Casimir bounds for Fe₁₁ as an 11-site fragment of the simple cubic lattice

Sites 1, 3, 6, 9, 10, 11 are Fe³⁺ (s = 5/2); sites 2, 4, 5, 7, 8 are Fe²⁺ (s = 2). H = Σ J Sᵢ·Sⱼ over 17 bonds (model values, cm⁻¹):
J = 10 on 1–2, 1–4, 1–7, 3–4, 3–9, 4–10, 5–11, 6–7, 6–9, 7–10, 8–11, 9–10, 10–11
J = 4 on 2–5, 2–8, 4–5, 7–8
Bound E₀, the lowest of its 1.5×10⁸ energies, by splitting H into solvable pieces.

Bounds, including those in the coupled state's steps, are rounded outwards (lower ones down, upper ones up). Gaps, the slack and its shares come from the printed numbers.

If H is a sum of pieces, E₀ is at least the sum of their lowest eigenvalues. S(A) sums the spins on the sites A, so S(A)² = Σ s(s+1) + 2Σ Sᵢ·Sⱼ. Two such spins of sizes a and b, coupled to c (written a ⊗ b → c), have S(A)·S(B) = [c(c+1) − a(a+1) − b(b+1)]/2. Images are under (3 6)(4 7)(5 8).

Minimizing each bond, E₀ ≥ −9×10×2×(5/2 + 1) − 4×4×2×(2 + 1) − 4×10×(5/2)×(5/2 + 1) = −1076. That would need S₁₀·S(4,7,9,11) = −2×7 − 2×8.75 = −31.5, below its minimum −25.

A star is a site with some of its neighbours. A linear program shares the couplings among stars:
  4 S₄·S(1,3,5,10) ≥ −4×2×(19/2 + 1) = −84; likewise S₇·S(1,6,8,10)
  4 S₂·S(1,5,8) ≥ −4×2×(13/2 + 1) = −60
  6 S₄·S(1,3,10) ≥ −6×2×(15/2 + 1) = −102; likewise S₇·S(1,6,10)
  10 S₉·S(3,6,10) ≥ −10×(5/2)×(15/2 + 1) = −212.5
  10 S₁₁·S(5,8,10) ≥ −10×(5/2)×(13/2 + 1) = −187.5
  6 S₁·S₂ ≥ −6×2×(5/2 + 1) = −42
Pairs in several pieces get their full J: 6 + 4 = 10 on 1–2, 1–4, 3–4, 4–10 (and pairs equivalent by symmetry). So E₀ ≥ −2×84 − 60 − 2×102 − 212.5 − 187.5 − 42 = −874. Bicliques such as S(1,5)·S(2,4) gain nothing.

Any state's mean energy bounds E₀ from above. A collinear state with 2, 4, 7, 9, 11 down satisfies every bond and gives −4×62.5 − 9×50 − 4×16 = −764. In a coupled state Sᵢ acts as gᵢS(A) (projection theorem), with g = 1 at first. Joining A to B adds the energy K times the product S(A)·S(B), where K = Σ J gᵢgⱼ over the bonds between them:
  Align S(2,4,7) to 6: g = 1/3.
  Align S(3,6,10) to 15/2: g = 1/3.
  Align S(5,8) to 4: g = 1/2.
  S(3,6,10) with S₉, 15/2 ⊗ 5/2 → 5: product (30 − 63.75 − 8.75)/2 = −21.25, K = 3×10×(1/3) = 10, energy −212.5; g scales by (63.75 − 21.25)/30 = 17/12 and −5/12.
  S(3,6,9,10) with S(5,8), 5 ⊗ 4 → 9: product (90 − 30 − 20)/2 = 20, K = 0, energy 0; g scales by (30 + 20)/90 = 5/9 and 4/9.
  S(3,5,6,8,9,10) with S₁₁, 9 ⊗ 5/2 → 13/2: product (48.75 − 90 − 8.75)/2 = −25, K = 2×10×(2/9) + 10×(85/324) = 1145/162, energy < −176.697; g scales by (90 − 25)/48.75 = 4/3 and −1/3.
  S₁ with S(3,5,6,8,9,10,11), 5/2 ⊗ 13/2 → 9: product (90 − 8.75 − 48.75)/2 = 16.25, K = 0, energy 0; g scales by (8.75 + 16.25)/90 = 5/18 and 13/18.
  S(1,3,5,6,8,9,10,11) with S(2,4,7), 9 ⊗ 6 → 3: product (12 − 90 − 42)/2 = −60, K = 3×10×(5/18)×(1/3) + 4×10×(1105/4374)×(1/3) + 4×4×(52/243)×(1/3) > 7.28745, energy < −437.247.
So E₀ ≤ −212.5 − 176.697 − 437.247 < −826.44, with S = 3.

method | certified E₀ | relative gap to −847.40
17 bonds | ≥ −1076.00 | 27%
+ 59 stars | ≥ −874.00 | 3.1%
+ 8 bicliques | ≥ −874.00 | 3.1%
+ mixtures of S(A)², S(B)², S(A)·S(B) on pairs, ≤ 6 connected sites, stars or bicliques (0.8 s) | ≥ −874.00 | 3.1%
SDP, ⟨O†O⟩ ≥ 0 for O linear in the spins (34 moments, <0.1 s) | ≥ −1098.12 | 30%
SDP, O quadratic (860 moments, 0.9 s) | ≥ −848.42 | 0.12%
collinear | ≤ −764.00 | 9.8%
coupled | ≤ −826.44 | 2.5%
matrix-product state (80 multiplets kept, S = 3, 3 s) | ≤ −847.40 | 0

Uncertified ⟨Sᵢ·Sⱼ⟩, averaged over images, in the matrix-product state (coupled state in brackets): −5.92 (−5.56) on 1–2, −5.45 (−5.56) on 1–4, −4.28 (−4.28) on 2–5, −5.64 (−5.05) on 3–4, −7.11 (−7.08) on 3–9, −4.01 (−4.28) on 4–5, −5.38 (−5.05) on 4–10, −5.82 (−5.56) on 5–11, −6.70 (−7.08) on 9–10, −6.70 (−6.56) on 10–11. The last split's slack, −847.4 + 874 = 26.6, divides among its pieces by how far their means in that state (from unrounded correlations) exceed their minima:
piece | mean | minimum | share with images
6 S₁·S₂ | −35.5 | −42 | 24%
6 S₄·S(1,3,10) | −98.8 | −102 | 24%
4 S₄·S(1,3,5,10) | −81.9 | −84 | 16%
10 S₁₁·S(5,8,10) | −183.4 | −187.5 | 15%
10 S₉·S(3,6,10) | −209.2 | −212.5 | 12%
4 S₂·S(1,5,8) | −58.0 | −60 | 8%
Rounding makes the shares total 99%.